Raising a lower bound one Pauli string at a time: 10 electrons in 8 orbitals of oxamide with its C2–C4 bond stretched to 3.80 Å

Oxamide (C₂H₄N₂O₂, SMILES NC(=O)C(N)=O, with its heavy atoms numbered from the left), with its C2–C4 bond stretched from 1.54 to 3.80 Å. It lies in the xy plane. Bond lengths in Å: N1–C2, C4–N5 1.34; C2–O3, C4–O6 1.21. We keep 10 electrons in 8 localized RHF/6-31G* orbitals, and freeze the other 36. Filled in the mean field: 1 = σ(C2–C4), 2 = πz(C2–O3), 3 = πz(C4–O6), 4 = p(O3), 5 = p(O6). Empty: 6 = sp(C2) − p(O3) − sp(C4) − p(O6), 7 = πz*(N1–C2–O3), 8 = πz*(N5–C4–O6).

We keep only the states in which each of the orbital pairs (1, 6), (2, 7) and (3, 8) holds one up and one down electron. Orbitals 4 and 5 stay full. Each electron is then a qubit, which is 0 in the first orbital of its pair and 1 in the second. Qubits 1, 2 and 3 are the pairs' up electrons, and 4, 5 and 6 their down electrons. Leaving out states can only raise the energy, so a lower bound for these qubits is not one for the whole active space. In Pauli strings, with rounded coefficients in millihartree and without its constant or any very small terms, H is defined as the average of this sum and its image under the exchange of qubits 1 ↔ 4, 2 ↔ 5 and 3 ↔ 6:
−135 Z1 − 90 X2 − 514 Z2 − 90 X3 − 514 Z3 − 41 X1X2 − 29 X1Z2 − 27 Z1X2 − 19 Z1Z2 + 41 X1X3 + 29 X1Z3 − 27 Z1X3 − 19 Z1Z3 + 154 X1X4 + 12 Z1Z4 − 57 X1X5 − 45 X1Z5 − 34 Z1X5 − 23 Z1Z5 + 57 X1X6 + 45 X1Z6 − 34 Z1X6 − 23 Z1Z6 + 114 X2X5 + 151 X2Z5 + 61 Z2Z5 + 114 X3X6 + 151 X3Z6 + 61 Z3Z6

E₀ is the lowest eigenvalue of this H. Its energy is linear in the moments, the expectation values of Pauli strings. As H is real, we can take the state to be real, so that strings with an odd number of Y's have moment zero. We also average the state over the exchange, so that a string and its image have the same moment. Minimizing ⟨H⟩ over all values of the moments that meet a chosen set of necessary conditions is a semidefinite program, and gives a lower bound (the moment or sum-of-squares hierarchy, or bootstrap).

The conditions that we impose are:
- Box bounds: every moment is within ±1.
- The square O†O has ⟨O†O⟩ ≥ 0 for every real combination O of the operators in a chosen basis, so that their moment matrix ⟨A†B⟩ is positive semidefinite. The basis can hold 1 and any string on one or two qubits, times i if it has an odd number of Y's. Products follow from X² = Y² = Z² = 1, XY = iZ, YZ = iX and ZX = iY. A moment enters the program when it first appears in H or in a condition, so a larger basis can bring new unknowns. So we test a candidate on the known part of its matrix, leaving out the operators whose products with it are new moments.

This H is small enough to diagonalize, so we do that first. To make a trial state, we take the main kets of the exact lowest state, and optimize and round their amplitudes. This trial state, which we don't normalize, gives an upper bound. Its kets give the qubits in order, with Z = 1 on 0 and Z = −1 on 1.
ψ = 200|000000⟩ − 65|100100⟩ − 22|010010⟩ − 22|001001⟩ + 8|110110⟩ + 8|101101⟩ − 7|010000⟩ − 7|001000⟩ + 7|010100⟩ − 7|001100⟩ − 7|000010⟩ + 7|100010⟩ − 7|000001⟩ − 7|100001⟩ + 6|110100⟩ + 6|101100⟩ + 6|100110⟩ + 6|100101⟩ + 2|011011⟩ + |110010⟩ + |010110⟩ − |101110⟩ + |011110⟩ − |111110⟩ − |101001⟩ − |110101⟩ − |001101⟩ − |011101⟩ − |111101⟩ − |110111⟩ − |101111⟩ − |111111⟩
Its energy is U ≈ −1192.204, and its correlation energy, counted from its first ket, is 79. By the gap we mean U minus the lower bound, and by a gain or loss a rise or fall of the lower bound. We also use E₀ to judge our progress and decide when to stop.

We start with these operators in the basis:
Basis: 1, Z1, X2, Z2, X3, Z3, Z4, X5, Z5, X6, Z6, X1X2, X1X3, X1X4, X1X5, X1Z5, Z1X5, X1X6, X1Z6, Z1X6, X2X4, X2Z4, Z2X4, X2X5, X2Z5, Z2X5, Z2Z5, X3X4, X3Z4, Z3X4, X3X6, X3Z6, Z3X6, Z3Z6, X4X5, X4X6
The bound is then −1202.54.

At each step we look for single operators or small groups that would rule out the current minimizer, and shortlist them, mainly by cheap estimates that use ψ. We try each candidate by solving again, and keep the one that raises the bound most per operator. Those that we show or work through are picked afterwards: the winner, and a sample that favours large gains and violations. Choices are made before rounding, and ties or very near ties are broken arbitrarily. Gains, losses and computed bounds follow from the rounded gaps, so a very small gain or loss shows as zero. Moments, matrix entries, weights and other diagnostics are each rounded from unrounded values, so they can disagree in the last digits, or show as zero when small. Numbers are computed in floating point unless they are called proved. Proved bounds are rounded outwards, and the windows between them come from the printed numbers, as do percentages. By the minimizer we mean the optimal moments, taken near their analytic centre if they aren't unique.

The dual solution is a certificate: it writes ⟨H⟩ as the bound plus nonnegative terms, such as weighted squares. A term's slack is its value in ψ, so the slacks add up to the gap and show where the bound, or ψ, falls short. In a tight certificate, an operator's square can therefore have a large weight only if the operator nearly annihilates ψ. A certificate's split into squares isn't unique, so squares that we quote in different places can come from different splits. If a square averages to −v at the minimizer, forcing it up to zero should raise the bound by about kv²/2, where k is its stiffness. A new operator often gains more than that, since it allows other squares too. One extra solve gives the stiffness of every square: 1/k = gᵀ(∇²Φ)⁻¹g, where g is the gradient of that average with respect to the independent moments, and Φ = −μ Σ log det is the interior-point solver's barrier, summed over the blocks and scalar inequalities, at the central path's point with μ = gap/200.

Step 1. The gap is 10.34. We try 29 candidates, and show 11.
(a) The minimizer has ⟨Z1Z2Z5⟩ = 0.85 (0.80 in ψ) and ⟨X1X4⟩ = −0.65 (−0.59 in ψ; coefficient 154 in ⟨H⟩, counting every term with this moment). For O = Z4 − 0.8 Z2Z5 + 0.6 iX1Y4,
⟨O†O⟩ = 2 − 1.6⟨Z1Z2Z5⟩ + 1.2⟨X1X4⟩ = 2.000 − 1.360 − 0.780 = −0.140, against 0.015 in ψ.
Adding iX1Y4 would bring in 5 new moments, and give the enlarged matrix the lowest eigenvalue −0.17, whose eigenvector's square has stiffness 110, which suggests a gain of 1.6. It gains 4.95.
(b) The minimizer has ⟨Z1X3⟩ = 0.21 (−0.04 in ψ; coefficient −27 in ⟨H⟩), ⟨Z1Z3⟩ = 0.79, ⟨X3Z6⟩ = −0.10 and ⟨Z3Z6⟩ = 0.97. For O = X3X6 + Y3Y6 − 0.6 X3Z4 + 0.5 X3Z6,
⟨O†O⟩ = 2.61 − 2⟨Z3Z6⟩ − 1.2⟨Z1X3⟩ + ⟨X3Z6⟩ − 0.6⟨Z1Z3⟩ = 2.610 − 1.940 − 0.252 − 0.100 − 0.474 = −0.156, against 0.13 in ψ.
Adding Y3Y6 would bring in 11 new moments, and give eigenvalue −0.15 and stiffness 150, so we expect 1.7. It gains 2.71.
Gains from other candidates: Z1X3 → 2.92; iZ1Y3 → 2.86; Z1Z6 → 1.29; Z2Z4 → 1.29; Y2Y5 → 2.71; X2X6 → 0.66; X2X6, X3X5 and iY3X5 → 1.80; X3X5 → 0.66; iZ4Y5 → 2.86.
We keep iX1Y4. The new certificate has iX1Y4 in the square of Z4 + 0.68 iX1Y4 − 0.21 Z2 − 0.32 + …, with weight 74, and its cross terms with iX1Y4 supply 101 of the coefficient 154 of ⟨X1X4⟩ in ⟨H⟩.

Step 2. The gap is 5.39. We try 25 candidates, and show 10.
Terms with most slack, taking at most one from each block: the square of Z4 + 0.59 iX1Y4 − 0.18 Z2 − 0.55 + … with weight 63 has 1.9.
(a) The minimizer has ⟨X2X3⟩ = 0.51 (0.00 in ψ; coefficient 0 in ⟨H⟩), ⟨X1X3X5⟩ = −0.41 (0.00 in ψ; coefficient 0 in ⟨H⟩), ⟨Z3⟩ = 0.97 and ⟨X1X2X5⟩ = 0.01. For O = X3 + 0.8 iY3 − 0.4 X2 + 0.4 X1X5,
⟨O†O⟩ = 1.96 − 1.6⟨Z3⟩ − 0.8⟨X2X3⟩ + 0.8⟨X1X3X5⟩ − 0.32⟨X1X2X5⟩ = 1.96 − 1.55 − 0.41 − 0.33 + 0.00 = −0.33, against 0.40 in ψ.
Adding iY3 would bring in the new moment ⟨X1Y3Y4⟩, and give eigenvalue −0.42 and stiffness 3.3, so we expect 0.29. It gains 2.07.
(b) The minimizer has ⟨Z2Z5⟩ = 0.98. For O = Z2Z5 + 0.5 X2X3 − 1.1,
⟨O†O⟩ = 2.46 − 2.2⟨Z2Z5⟩ − 1.1⟨X2X3⟩ = 2.46 − 2.16 − 0.56 = −0.26, against 0.29 in ψ.
Adding X2X3 would bring in the new moments ⟨Z1X2X3⟩, ⟨Z1X2X3X5⟩ and ⟨Z1X2X3X6⟩, and give eigenvalue −0.46 and stiffness 2.6, so we expect 0.28. It gains 0.61.
Gains from other candidates: iY5 → 2.07; iY6 → 2.07; iX1Y2 → 1.38; iY1X2 and iY1X6 → 0.95; iX1Y3 → 1.38; X2X6 → 0.78; X3X5 → 0.78; iX4Y5 → 1.26.
We keep iY3. To see why iY3 and X3 go together, note that iY3|000000⟩ = −X3|000000⟩. So this ket of ψ is annihilated by iY3 + X3. Its square averages to 0.061 in ψ, against 1.0 for iY3 alone. The new certificate has iY3 in the square of iY3 + 0.92 X3 + 0.57 Z3 + 0.2 Z3X6 + …, with weight 67, and its cross terms with iY3 supply 27 of the coefficient 114 of ⟨X3X6⟩ in ⟨H⟩.

Step 3. The gap is 3.32. We try 29 candidates, and show 8.
Terms with most slack: the square of Z4 + 0.59 iX1Y4 − 0.25 Z3 − 0.82 + … with weight 60 has 1.3.
The off-diagonal moments that lower the minimizer's energy most, relative to ψ, are ⟨Z1X2⟩ = 0.06 (−0.04 in ψ; coefficient −27 in ⟨H⟩), ⟨X2Z5⟩ = −0.095 (−0.088 in ψ; coefficient 151 in ⟨H⟩) and ⟨X1Z6⟩ = −0.030 (−0.006 in ψ; coefficient 45 in ⟨H⟩).
The minimizer has ⟨X1Z2X4Z6⟩ = −0.640 (−0.55 in ψ; coefficient 0 in ⟨H⟩), ⟨X1X2X5Z6⟩ = 0.15 (0.01 in ψ; coefficient 0 in ⟨H⟩), ⟨X1X2Z4X5⟩ = −0.12 (0.01 in ψ; coefficient 0 in ⟨H⟩) and ⟨Z1Z3⟩ = 0.775. For O = X1Z6 − 0.8 X1Z4 + 0.6 Z2X4 − 0.2 X2X5,
⟨O†O⟩ = 2.04 − 1.6⟨Z1Z3⟩ + 1.2⟨X1Z2X4Z6⟩ − 0.4⟨X1X2X5Z6⟩ + 0.32⟨X1X2Z4X5⟩ = 2.040 − 1.240 − 0.768 − 0.060 − 0.038 = −0.066, against 0.13 in ψ.
Adding X1Z4 would bring in 4 new moments, and give eigenvalue −0.27 and stiffness 2.1, so we expect 0.08. It gains 0.89.
Other candidates:
add | lowest eigenvector of the enlarged matrix | eigenvalue −v | eigenvector's square in ψ | k | kv²/2 | gain
iY1 | 0.5 iY1 + 0.4 X1Z5 + 0.4 X1Z6 + 0.3 Z3X4 + … | −0.21 | 0.12 | 3.8 | 0.08 | 0.88
iY2 | 0.6 iY2 − 0.3 Z2X4 − 0.3 Z1 + 0.3 Z3X4 + … | −0.11 | 0.062 | 51 | 0.31 | 1.59
iY2Z3 | 0.6 iY2Z3 + 0.4 Z2X5 − 0.4 Z1 + 0.3 X2Z5 + … | −0.10 | 0.052 | 64 | 0.32 | 0.82
iZ2Y5 | 0.6 iZ2Y5 − 0.3 Z4 − 0.3 X1Z5 + 0.3 X1Z6 + … | −0.12 | 0.056 | 58 | 0.42 | 1.11
iX3Y6 | 0.7 X3X6 + 0.5 iX3Y6 + 0.3 X2X5 + 0.2 X2X4 + … | −0.44 | 0.37 | 2.1 | 0.20 | 0.41
iY3X6 | 0.7 X3X6 + 0.5 iY3X6 + 0.3 X2X5 + 0.2 X1X5 + … | −0.44 | 0.37 | 2.1 | 0.20 | 0.41
X5X6, iX5Y6 | 0.7 X5X6 + 0.5 iX5Y6 + 0.3 X1X3 − 0.2 X3X4 + … | −0.21 | 0.20 | 5.2 | 0.11 | 0.18
We keep iY2. Note that iY2|000000⟩ = −X2|000000⟩. So this ket of ψ is annihilated by iY2 + X2. Its square averages to 0.061 in ψ, against 1.0 for iY2 alone. The new certificate has iY2 in the square of iY2 + 0.95 X2 + 0.8 Z2 + 0.16 Z2X5 + …, with weight 82, and its cross terms with iY2 supply 27 of the coefficient 114 of ⟨X2X5⟩ in ⟨H⟩.

Step 4. The gap is 1.733. We try 29 candidates, and show 7.
(a) The minimizer has ⟨X1Z2X4Z6⟩ = −0.640 (−0.55 in ψ; coefficient 0 in ⟨H⟩), ⟨Z1Z2⟩ = 0.777, ⟨Z1Z3⟩ = 0.777, ⟨Z2Z3⟩ = 0.908 and ⟨X1Z3X4Z6⟩ = −0.586. For O = X1Z4 − 0.8 X1Z5 − 0.8 Z3X4 − 0.5 X1Z6,
⟨O†O⟩ = 2.53 − 1.6⟨Z1Z2⟩ − ⟨Z1Z3⟩ + 1.28⟨X1Z2X4Z6⟩ + 0.8⟨Z2Z3⟩ + 0.8⟨X1Z3X4Z6⟩ = 2.530 − 1.243 − 0.777 − 0.819 + 0.726 − 0.469 = −0.052, against 0.087 in ψ.
Adding X1Z4 would bring in 4 new moments, and give eigenvalue −0.16 and stiffness 6.4, so we expect 0.082. It gains 0.605.
(b) The minimizer has ⟨X2X3X5X6⟩ = −0.68 (0.04 in ψ; coefficient 0 in ⟨H⟩) and ⟨Z3⟩ = 0.97. For O = X3X6 + 0.8 iY3X6 + 0.6 X2X5,
⟨O†O⟩ = 2 − 1.6⟨Z3⟩ + 1.2⟨X2X3X5X6⟩ = 2.00 − 1.55 − 0.82 = −0.37, against 0.50 in ψ.
Adding iY3X6 would bring in the new moments ⟨X1Y3Y6⟩, ⟨Y2Y3X6⟩ and ⟨X1Y3Y4X6⟩, and give eigenvalue −0.36 and stiffness 1.3, so we expect 0.084. It gains 0.297.
Gains from other candidates: iY4 → 0.710; iY2X4 → 0.473; iY2X5 → 0.297; iY3X4 → 0.473; Y3Y6 and Y4Y6 → 0.246.
We keep iY4. Note that iY4|000000⟩ = −Z3X4|000000⟩. So this ket of ψ is annihilated by iY4 + Z3X4. Its square averages to 0.43 in ψ, against 1.0 for iY4 alone. The new certificate has iY4 in the square of Z2 − Z3 − 0.72 Z5 + 0.45 iY4 + 0.3 Z3X4 + …, with weight 22.

Step 5. The gap is 1.023. We try 29 candidates, and show 7.
Terms with most slack: the square of X1X4 − 0.55 Z1 + 0.4 X2 + 1.32 + … with weight 20 has 0.27.
Off the diagonal, the energy is lowered most by ⟨X2Z5⟩ = −0.092 (−0.088 in ψ; coefficient 151 in ⟨H⟩), ⟨X3Z6⟩ = −0.092 (−0.088 in ψ; coefficient 151 in ⟨H⟩), ⟨X2X5⟩ = −0.219 (−0.214 in ψ; coefficient 114 in ⟨H⟩) and ⟨X3X6⟩ = −0.219 (−0.214 in ψ; coefficient 114 in ⟨H⟩).
add | eigenvector | −v | in ψ | k | kv²/2 | gain
X1Z4 | 0.6 X1Z4 − 0.3 X2Z5 + 0.3 X3Z6 + 0.3 iY4 + … | −0.043 | 0.0046 | 57 | 0.053 | 0.146
iY2X4 | 0.6 X2X4 + 0.5 iY2X4 + 0.3 X1X6 + 0.2 X4X5 + … | −0.10 | 0.10 | 24 | 0.12 | 0.311
Y2Y4 | 0.6 X2X4 + 0.4 Y2Y4 + 0.4 X1X2 − 0.3 X1X4 + … | −0.013 | 0.015 | 980 | 0.083 | 0.160
iY2X5 | 0.6 X2X5 + 0.5 iY2X5 + 0.3 X3X6 + 0.3 X3Z4 + … | −0.29 | 0.17 | 0.89 | 0.037 | 0.153
iY3X6 | 0.6 X3X6 + 0.5 iY3X6 + 0.3 X2X5 + 0.3 X2Z4 + … | −0.29 | 0.17 | 0.89 | 0.037 | 0.153
iX4Y5 | 0.6 X4X5 + 0.5 iX4Y5 + 0.3 X1X3 + 0.3 X2X4 + … | −0.091 | 0.11 | 31 | 0.13 | 0.216
iX4Y6 | 0.6 X4X6 + 0.5 iX4Y6 + 0.3 X1X2 + 0.3 X3X4 + … | −0.091 | 0.11 | 31 | 0.13 | 0.216
We keep iY2X4. Note that iY2X4|000000⟩ = −X2X4|000000⟩. So this ket of ψ is annihilated by iY2X4 + X2X4. Its square averages to 0.061 in ψ, against 1.0 for iY2X4 alone. The new certificate has iY2X4 in the square of X2X4 + 0.9 iY2X4 + 0.41 X2 − 0.97 + …, with weight 23, and its cross terms with iY2X4 supply −17 of the coefficient −45 of ⟨X1Z5⟩ in ⟨H⟩.

Step 6. The gap is 0.712. We try 29 candidates, and show 9.
add | eigenvector | −v | in ψ | k | kv²/2 | gain
X4 | 0.6 X4 + 0.3 Z3Z6 + 0.3 X3Z6 + 0.3 Z3 + … | −0.020 | 0.012 | 130 | 0.026 | 0.176
Z2X3 | 0.6 Z2X3 + 0.5 X6 − 0.4 Z3X6 + 0.3 Z4 + … | −0.081 | 0.022 | 12 | 0.039 | 0.031
iX2Y5 | 0.6 X2X5 + 0.5 iX2Y5 + 0.4 X3X6 + 0.2 Z1X6 + … | −0.34 | 0.20 | 0.45 | 0.026 | 0.071
iY2X5 | 0.6 X2X5 + 0.5 iY2X5 + 0.4 X3X6 + 0.2 Z1X6 + … | −0.34 | 0.20 | 0.45 | 0.026 | 0.075
X2X6, iY2X6 | 0.6 X2X6 + 0.5 iY2X6 + 0.4 Z1X5 + 0.2 X3Z4 + … | −0.11 | 0.15 | 0.89 | 0.005 | 0.017
iZ2Y6 | 0.6 X3Z6 + 0.5 iZ2Y6 − 0.4 X3 + 0.3 Z3X6 + … | −0.071 | 0.027 | 11 | 0.028 | 0.021
iY3X4 | 0.5 X3X4 + 0.5 iY3X4 − 0.3 Z1X6 + 0.2 X1Z5 + … | −0.054 | 0.11 | 5.5 | 0.008 | 0.214
iX3Y6 | 0.6 X3X6 + 0.5 iX3Y6 + 0.4 X2X5 + 0.2 Z1X5 + … | −0.30 | 0.23 | 0.46 | 0.021 | 0.138
iX4Y5 | 0.5 X4X5 + 0.5 iX4Y5 − 0.3 Z3Z6 + 0.3 X1Z6 + … | −0.027 | 0.030 | 35 | 0.013 | 0.052
We keep iY3X4. Note that iY3X4|000000⟩ = −X3X4|000000⟩. So this ket of ψ is annihilated by iY3X4 + X3X4. Its square averages to 0.061 in ψ, against 1.0 for iY3X4 alone. The new certificate has iY3X4 in the square of Z3 − 0.99 X3X4 − 0.87 iY3X4 + 0.78 X3 − 1.47 + …, with weight 15, and its cross terms with iY3X4 supply 20 of the coefficient 45 of ⟨X1Z6⟩ in ⟨H⟩.

Step 7. The gap is 0.498. We try 29 candidates, and show 10.
Terms with most slack: the square of X1X4 − 0.5 Z1 + 0.33 iX1Y4 + 0.57 + … with weight 22 has 0.13.
add | eigenvector | −v | in ψ | k | kv²/2 | gain
X1, iY1Z4 | 0.5 X1 + 0.4 iY1Z4 − 0.4 X2X4 − 0.4 X3X4 + … | −0.012 | 0.0016 | 510 | 0.037 | 0.067
X1Z2 | 0.6 X1Z2 + 0.5 X3X4 + 0.4 iY3X4 − 0.4 X1Z5 + … | −0.052 | 0.0072 | 14 | 0.019 | 0.056
X1Z3 | 0.6 X1Z3 + 0.5 X2X4 + 0.4 iY2X4 − 0.4 X1Z6 + … | −0.052 | 0.0072 | 14 | 0.019 | 0.056
Y1Y4 | 0.5 Y1Y4 − 0.4 X2 − 0.4 X3 − 0.4 iY2 + … | −0.016 | 0.0008 | 330 | 0.042 | 0.085
Z1Z4 | 0.6 Z1Z4 − 0.4 X2 − 0.4 X3 − 0.3 iY2 + … | −0.032 | 0.013 | 60 | 0.031 | 0.088
X2Z3 | 0.5 X2Z3 + 0.5 X5 − 0.4 Z2X5 + 0.4 X1X4 + … | −0.078 | 0.022 | 8.0 | 0.024 | 0.026
iY2X5 | 0.7 X2X5 + 0.6 iY2X5 + 0.4 X3X6 + 0.1 Z5 + … | −0.22 | 0.17 | 0.32 | 0.008 | 0.056
Z3X5 | 0.6 X2 + 0.5 Z3X5 + 0.3 iY2 − 0.3 X2Z5 + … | −0.076 | 0.019 | 5.4 | 0.016 | 0.020
iY3X6 | 0.7 X3X6 + 0.6 iY3X6 + 0.4 X2X5 + 0.1 Z6 + … | −0.22 | 0.17 | 0.32 | 0.008 | 0.056
X4Z6 | 0.7 X4Z6 − 0.6 Z3X4 + 0.2 Z1 + 0.2 iX1Y4 + … | −0.016 | 0.014 | 64 | 0.008 | 0.051
We keep Z1Z4.

Step 8. The gap is 0.410. We try 29 candidates, and show 8.
(a) The minimizer has ⟨X2X3X5X6⟩ = −0.77 (0.04 in ψ; coefficient 0 in ⟨H⟩) and ⟨Z2⟩ = 0.97. For O = X2X5 + 0.8 iX2Y5 + 0.6 X3X6,
⟨O†O⟩ = 2 − 1.6⟨Z2⟩ + 1.2⟨X2X3X5X6⟩ = 2.00 − 1.55 − 0.92 = −0.47, against 0.50 in ψ.
Adding iX2Y5 would bring in 5 new moments, and give eigenvalue −0.35 and stiffness 0.20, so we expect 0.012. It gains 0.048.
(b) The minimizer has ⟨X2Z3X5⟩ = −0.40 (−0.21 in ψ; coefficient 0 in ⟨H⟩), ⟨Z3⟩ = 0.97 and ⟨X2X5⟩ = −0.22. For O = X2 + 0.9 iY2 + 0.9 Z3X5 − 0.6 X5,
⟨O†O⟩ = 2.98 − 1.8⟨Z2⟩ + 1.8⟨X2Z3X5⟩ − 1.2⟨X2X5⟩ − 1.08⟨Z3⟩ = 2.98 − 1.75 − 0.72 + 0.26 − 1.05 = −0.28, against 0.068 in ψ.
Adding Z3X5 would bring in 4 new moments, and give eigenvalue −0.12 and stiffness 3.8, so we expect 0.027. It gains 0.017.
Gains from other candidates: iY2X5 → 0.048; iY2Z6 → 0.014; iX3Y4 → 0.034; X3X5 and iY3X5 → 0.030; iY3X6 → 0.048; X5Z6 → 0.018.
We keep iX2Y5.

With 8 operators added, the bound is −1192.566 and the gap is 0.362. We stop here, because little is left to gain in this way.

Putting every allowed operator into the basis would leave a gap of 0.206.

The sum-of-squares certificate for the conditions that we chose, rounded to rational numbers and verified in exact arithmetic, proves E₀ ≥ −1192.567. These are some of its main squares:
weight | operator | slack
108 | X3 + 0.92 iY3 + 0.83 Z3 − 0.5 + … | 0.085
105 | iX1Y4 + 0.79 X1X4 + 0.46 Z4 + 0.29 + … | 0.040
91 | X2 + 0.95 iY2 + 0.41 Z2 − 0.34 + … | 0.064
55 | Z2Z5 − 0.56 Z5 − 0.56 iX2Y5 − 0.53 Z2 + … | 0.030
36 | iX2Y5 + 0.96 X2X5 + 0.3 Z5 − 0.21 iY2 + … | 0.025
31 | Z6 − 0.48 Z3X6 + 0.33 X6 − 1.27 + … | 0.027

With the trial state, we have proved −1192.567 ≤ E₀ ≤ −1192.203, a window of 0.364, or 0.46% of ψ's correlation energy. Our earlier diagonalization gave E₀ ≈ −1192.410, so the lower bound is off by 0.157 and the upper by 0.207.